Casimir inequalities for the spin-(1, ½, 1) Heisenberg ladder with decorated rungs

Each cell n ∈ ℤ has spins aₙ, bₙ and cₙ of lengths 1, ½ and 1 (ħ = 1), and

H = Σₙ [aₙ·aₙ₊₁ + cₙ·cₙ₊₁ − 2 (aₙ·bₙ + bₙ·cₙ)].

Bound the ground-state energy per cell, e, in exact rationals by adding angular momenta.

Bounds and percentage ranges are rounded outwards (lower ends down, upper ends up). The gap and percentages come from the printed bounds.

Averaged over n, let x = ⟨aₙ·aₙ₊₁ + cₙ·cₙ₊₁⟩/2 and y = ⟨aₙ·bₙ + bₙ·cₙ⟩/2, so that e = 2x − 4y. A block here is two groups of spins, with one coupling inside each and one between them. The pairs in a group of total length A add up to [A(A + 1) − Σs(s + 1)]/2, and groups of lengths A ≥ B have a scalar product in [−B(A + 1), AB]. A block's lowest level, averaged over its images under the lattice's symmetries, is a linear inequality on the means, and a linear program combines these.

Single bonds give x ≥ −2 and y ≤ 1/2, so e ≥ −4 − 2 = −6.

Blocks of three spins:
- a₂·(a₁ + a₃) ≥ −1×(2 + 1), so x ≥ −3/2 (the last optimum had −2).
Then e = 2x − 4y ≥ −3 − 2 = −5. An optimal point is x = −3/2, y = 1/2. Such blocks of four, five or six gain nothing in x and y alone.

All two-group blocks of up to six among seven consecutive spins (ordered a₁, b₁, c₁, a₂, …), with 10 unknowns, stay at −5.

From above, take products of blocks in which two groups at full length are coupled to their least total spin. The projection theorem gives the moments, and a bond between blocks has their product. Periods of 1, 2 and 3 cells were searched.
- Single spins, repeated every two cells: point a₁, b₁, c₁ up and a₂, b₂, c₂ down. Then x = −1 and y = 1/2, so e ≤ −4.
- Pairs: nothing lower was found.
- Up to five spins: nothing lower was found.

Numerically, locally translation-invariant density matrices on 8 spins certify e ≥ −4.749 (1 s for the best cluster tried), and a matrix-product state of bond dimension 32 certifies e ≤ −4.521 (1 s). The gap between the rational bounds −5 and −4 is 1.00, about 22% of |e| ≈ 4.521. By the numerical bounds, the rational lower bound's own error is 25 to 48% of that gap.

The matrix-product state has x = −1.3075 and y = 0.4766 (uncertified). Its excess over −5, which includes its own error, is the sum of each inequality's slack times its multiplier:

inequality | slack | multiplier | product
x ≥ −3/2 | 0.1925 | 2 | 0.3850
y ≤ 1/2 | 0.0234 | 4 | 0.0936

These products, from the rounded means, add up to 0.4786.